A particle in a polyiamond of 46 triangles

·· ·· ▼A ▲B ·· ▲C ·· ·· ·· ·· ··
·· ▼D ▲E ▼F ▲G ▼H ▲I ▼J ▲K ▼L ▲M
▼N ▲O ▼P ▲Q ▼R ▲S ▼T ▲U ▼V ▲W ▼X
▲Y ▼Z ▲a ▼b ▲c ▼d ▲e ▼f ▲g ▼h ··
·· ▲i ▼j ▲k ▼l ▲m ▼n ▲o ▼p ·· ··
▲q ▼r ·· ·· ·· ▼s ·· ▼t ·· ·· ··

These equilateral triangles of side 1 are joined along their common edges. Bound the lowest eigenvalue λ₁ of the continuum −∇² with hard walls. How fast do the bounds converge?

Bounds are rounded outwards (lower ones down, upper ones up), and the tabulated levels μ are rounded down. Gaps and errors come from the printed numbers.

The area is 23√3/2, so Faber–Krahn gives λ₁ ≥ 0.9121. Along the three lattice directions, chord lengths ℓ are at most (6, 6, 6) in R; (6, 6, 5) in G and Q; (6, 5, 5) in b and e. Each chord costs at least π²/ℓ², |∇ψ|² is 2/3 of the three squared derivatives' sum, and no triangle, listed or not, has a smaller Σ1/ℓ² than the first, so λ₁ ≥ (2π²/3)(1/36 + 1/36 + 1/36) ≥ 0.5483.

Crouzeix–Raviart functions are linear on each triangle and match only at edge midpoints. Their lowest level μ obeys μu = 16u − 4s, where s sums u over the other edges of an edge's two triangles. By Collatz–Wielandt, the largest s/u for any positive u on the 56 inner edges bounds μ from below:

edge | u | s | s/u ≤
AB | 7 | 24 | 3.429
BF | 24 | 7 + 36 + 47 = 90 | 3.750
CH | 25 | 49 + 44 = 93 | 3.720
DE | 21 | 36 + 43 = 79 | 3.762
EF | 36 | 24 + 21 + 43 + 47 = 135 | 3.750
EP | 43 | 21 + 36 + 42 + 62 = 161 | 3.745
FG | 47 | 24 + 36 + 49 + 67 = 176 | 3.745
GH | 49 | 25 + 47 + 67 + 44 = 183 | 3.735
GR | 67 | 47 + 49 + 75 + 80 = 251 | 3.747
HI | 44 | 25 + 49 + 33 + 58 = 165 | 3.750
IJ | 33 | 44 + 58 + 22 = 124 | 3.758
IT | 58 | 44 + 33 + 76 + 65 = 218 | 3.759
JK | 22 | 33 + 16 + 32 = 81 | 3.682
KL | 16 | 22 + 32 + 6 = 60 | 3.750
KV | 32 | 22 + 16 + 50 + 31 = 119 | 3.719
LM | 6 | 16 + 6 = 22 | 3.667
MX | 6 | 6 + 15 = 21 | 3.500
NO | 20 | 42 + 32 = 74 | 3.700
OP | 42 | 43 + 20 + 32 + 62 = 157 | 3.739
OZ | 32 | 20 + 42 + 19 + 39 = 120 | 3.750
PQ | 62 | 43 + 42 + 75 + 71 = 231 | 3.726
QR | 75 | 67 + 62 + 71 + 80 = 280 | 3.734
Qb | 71 | 62 + 75 + 58 + 71 = 266 | 3.747
RS | 80 | 67 + 75 + 76 + 82 = 300 | 3.750
ST | 76 | 58 + 80 + 82 + 65 = 285 | 3.750
Sd | 82 | 80 + 76 + 77 + 75 = 308 | 3.757
TU | 65 | 58 + 76 + 50 + 60 = 244 | 3.754
UV | 50 | 32 + 65 + 60 + 31 = 188 | 3.760
Uf | 60 | 65 + 50 + 64 + 46 = 225 | 3.750
VW | 31 | 32 + 50 + 15 + 19 = 116 | 3.742
WX | 15 | 6 + 31 + 19 = 56 | 3.734
Wh | 19 | 31 + 15 + 24 = 70 | 3.685
YZ | 19 | 32 + 39 = 71 | 3.737
Za | 39 | 32 + 19 + 58 + 37 = 146 | 3.744
ab | 58 | 71 + 39 + 37 + 71 = 218 | 3.759
aj | 37 | 39 + 58 + 18 + 24 = 139 | 3.757
bc | 71 | 71 + 58 + 77 + 61 = 267 | 3.761
cd | 77 | 82 + 71 + 61 + 75 = 289 | 3.754
cl | 61 | 71 + 77 + 35 + 44 = 227 | 3.722
de | 75 | 82 + 77 + 64 + 59 = 282 | 3.760
ef | 64 | 60 + 75 + 59 + 46 = 240 | 3.750
en | 59 | 75 + 64 + 44 + 38 = 221 | 3.746
fg | 46 | 60 + 64 + 24 + 25 = 173 | 3.761
gh | 24 | 19 + 46 + 25 = 90 | 3.750
gp | 25 | 46 + 24 + 21 = 91 | 3.640
ij | 18 | 37 + 6 + 24 = 67 | 3.723
ir | 6 | 18 + 2 = 20 | 3.334
jk | 24 | 37 + 18 + 35 = 90 | 3.750
kl | 35 | 61 + 24 + 44 = 129 | 3.686
lm | 44 | 61 + 35 + 44 + 24 = 164 | 3.728
mn | 44 | 59 + 44 + 24 + 38 = 165 | 3.750
ms | 24 | 44 + 44 = 88 | 3.667
no | 38 | 59 + 44 + 21 + 16 = 140 | 3.685
op | 21 | 25 + 38 + 16 = 79 | 3.762
ot | 16 | 38 + 21 = 59 | 3.688
qr | 2 | 6 | 3.000

So μ ≥ 16 − 4×79/21 = 20/21, from DE and op. Liu's bound 1/λ₁ ≤ 1/μ + (0.1893h)² allows for what such functions miss on triangles of side h. With h = 1 it gives λ₁ ≥ 0.9209. From above, take a continuous piecewise linear ψ with these values on the lattice with h = 1/2, where dots lie on the wall:

         ·   ·   ·       ·
           ·   0   ·   ·   ·
     ·   ·   ·   2   ·   3   ·   ·   ·   ·   ·
       ·   2   5   7   8   8   7   5   4   2   ·
 ·   ·   ·   6  10  13  14  13  11   8   5   2   ·
   ·   2   6  11  15  17  18  16  12   8   4   ·
     ·   5  10  14  18  19  18  15  10   5   ·
   ·   2   6  11  15  17  17  15  11   6   ·
 ·   ·   ·   6  10  13  14  13  10   6   ·
       ·   2   4   6   8   8   7   4   ·
     ·   0   ·   ·   ·   3   ·   2   ·
   ·   0   ·           ·   ·   ·   ·
 ·   ·   ·               ·       ·

With Σψ² = 6770 and Σψψ′ = 18746 over neighbouring pairs, λ₁ ≤ 32(20310 − 18746)/(20310 + 18746) ≤ 1.282. On finer meshes, the same two methods give:

h | edges | μ | lower | upper | gap/upper | time
1/2 | 250 | 1.1275 | 1.1162 | 1.2728 | 12% | 30 ms
1/4 | 1052 | 1.1670626 | 1.16402 | 1.22229 | 4.8% | 40 ms
1/8 | 4312 | 1.182417 | 1.18163 | 1.20430 | 1.9% | 0.1 s
1/16 | 17456 | 1.188574 | 1.188376 | 1.197481 | 0.76% | 1.6 s (also bounding λ₂ to λ₅)

Given λ₂ ≥ 2.55 from the last mesh, Lehmann–Goerisch with 4073 quartic functions narrows this to 1.192895 ≤ λ₁ ≤ 1.192935.

Against λ₁ ≈ 1.192915, halving h divides the lower bound's error by 2.65, 2.56 and 2.49 in turn, and the upper bound's by 2.72, 2.58 and 2.49. The widest corners are 300°, where ψ grows as r^(3/5), so the factor should tend to 2^(6/5) = 2.30 rather than 4.